Cutting Thiele's hydrocarbon into fragments: lower bounds in the Hubbard model

The molecule is C₃₂H₂₄, with the SMILES C1=CC=C(C(C2=CC=CC=C2)=C2C=CC(=C(C3=CC=CC=C3)C3=CC=CC=C3)C=C2)C=C1. Its 32 carbons, numbered in that order, have one π orbital each, and the 36 bonds are 1–2–…–11, 12–13–…–22, 23–24–25–26–27–28, 29–30, 31–32, 1–32, 4–31, 5–12, 6–11, 12–30, 15–29, 16–23, 17–22 and 23–28. The Hamiltonian is H = −t Σ hᵢⱼ + U Σ nᵢ↑nᵢ↓, where hᵢⱼ = Σσ (c†ᵢσ cⱼσ + h.c.) hops along a bond. Here t = 1 and U = 8, so energies are in units of t.

We bound E₀, the lowest energy of this finite lattice model with 32 π electrons, using interacting pieces of at most six atoms.

Bounds are rounded outwards (lower ones down, upper ones up). Gaps and percentages come from the printed numbers.

From above, the best determinant found, which breaks spin symmetry with |n↑ − n↓| up to 0.94, gives −8.818 and a matrix-product state of bond dimension 300 gives E₀ ≤ −11.525, with a hopping energy of −22.0. For a lower bound, put xᵢ = nᵢ − 1 and qᵢ = xᵢ²/2. Since Σxᵢ = 0, the on-site terms equal 8Σqᵢ. If H is cut into pieces, E₀ is at least the sum of their lowest eigenvalues, each taken over all electron numbers N and spins S (Anderson's bound).

Start with the hexagons with linking pieces. A linking piece is a bond that those rings miss, with its neighbours if that makes at most six. Each term is shared equally among those of the 11 pieces that contain it. Like pieces share a row.

piece | how many | N, S | energy ≥
−(h₁₂ + h₁,₃₂ + h₂₃ + h₃₁,₃₂) − (1/2)(h₃₄ + h₄,₃₁) + 8(q₁ + q₂ + q₃₂) + 4(q₃ + q₃₁) + 2q₄ | 4 | 6, 0 | −2.0184
−(1/2)(h₃₄ + h₄,₃₁) − (1/3)(h₄₅ + h₅₆ + h₅,₁₂) + 4(q₃ + q₃₁) + 2(q₄ + q₆ + q₁₂) + (8/3)q₅ | 6 | 6, 0 | −0.7813
−(1/2)(h₁₂,₁₃ + h₁₂,₃₀ + h₁₄,₁₅ + h₁₅,₂₉) − (h₁₃,₁₄ + h₂₉,₃₀) + 2(q₁₂ + q₁₅) + 4(q₁₃ + q₁₄ + q₂₉ + q₃₀) | 1 | 6, 0 | −2.1984

So E₀ ≥ −4×2.0184 − 6×0.7813 − 2.1984 = −14.9598. The pieces' ground states disagree: ⟨h₄₅⟩ is 0.43 in {3, 4, 5, 6, 12, 31} but 0.74 in {4, 5, 6, 12, 13, 30} (the symmetry-averaged trial state has 0.47), and ⟨q₁₃⟩ is 0.031 in {4, 5, 6, 12, 13, 30} but 0.091 in {12, 13, 14, 15, 29, 30} (the trial state has 0.038). Moving a little of a term to the piece where it contributes the higher energy raises the sum.

The next table tunes the shares, then adds a free-electron piece that spans the whole graph (its minimum is −Σ|one-electron levels|), and then lets overlapping pieces trade terms Sᵢ·Sⱼ, xᵢxⱼ and longer hops that cancel in the sum.

pieces | how many | atoms in each | equal | tuned | free piece | trades | gap/hopping energy | seconds
bonds | 36 | 2 | −32.58 | −32.34 | −29.33 | −29.33 | 81% | 1.0
stars (an atom and its neighbours) | 32 | 3–4 | −18.48 | −14.69 | −14.69 | −14.45 | 13% | 2.2
connected triples | 48 | 3 | −20.03 | −16.71 | −16.71 | −16.66 | 23% | 1.7
hexagons with linking pieces | 11 | 6 | −14.96 | −12.71 | −12.71 | −12.46 | 4.3% | 18
connected sets of four | 74 | 4 | −19.37 | −13.81 | −13.81 | −13.40 | 8.5% | 6.1
bonds with all their neighbours | 36 | 4–6 | −17.52 | −13.32 | −13.32 | −12.94 | 6.4% | 17

For the hexagons with linking pieces, the three steps remove 66%, 0% and 7% of the equal shares' gap.

Here is a whole certificate on the hexagons with linking pieces, with the shares from the column “tuned” rounded. Copies are images under the symmetries of H. A piece's slack is its mean in the symmetry-averaged trial state less its bound.

piece | copies | N, S | energy ≥ | slack
−(h₁₂ + h₁,₃₂ + h₂₃ + h₃₁,₃₂) − 0.45(h₃₄ + h₄,₃₁) + 8(q₁ + q₂ + q₃₂) + 7.25(q₃ + q₃₁) − 0.45q₄ | 4 | 5, 1/2 or 7, 1/2 | −1.752 | 0.055
−0.55(h₃₄ + h₄,₃₁) − 0.7h₄₅ − 0.15(h₅₆ + h₅,₁₂) + 0.75(q₃ + q₃₁) + 8.45q₄ + 2.65q₅ | 4 | tie, 5 to 7 electrons | −0.711 | 0.147
−0.15(h₄₅ + h₅₆) − 0.7h₅,₁₂ − 0.45(h₁₂,₁₃ + h₁₂,₃₀) + 2.7q₅ + 7.05q₁₂ + 0.55(q₁₃ + q₃₀) | 2 | tie, 5 to 7 electrons | −0.672 | 0.137
−0.55(h₁₂,₁₃ + h₁₂,₃₀ + h₁₄,₁₅ + h₁₅,₂₉) − (h₁₃,₁₄ + h₂₉,₃₀) + 0.95(q₁₂ + q₁₅) + 7.45(q₁₃ + q₁₄ + q₂₉ + q₃₀) | 1 | 6, 0 | −1.568 | 0.157

So E₀ ≥ −4×1.752 − 4×0.711 − 2×0.672 − 1.568 = −12.764. The slacks of all copies add up to 1.239, which is this certificate's gap, and 47% of that lies in the piece on {3, 4, 5, 6, 12, 31} and its images. The best entry in the table of all the cuts gives −12.46 ≤ E₀ ≤ −11.525.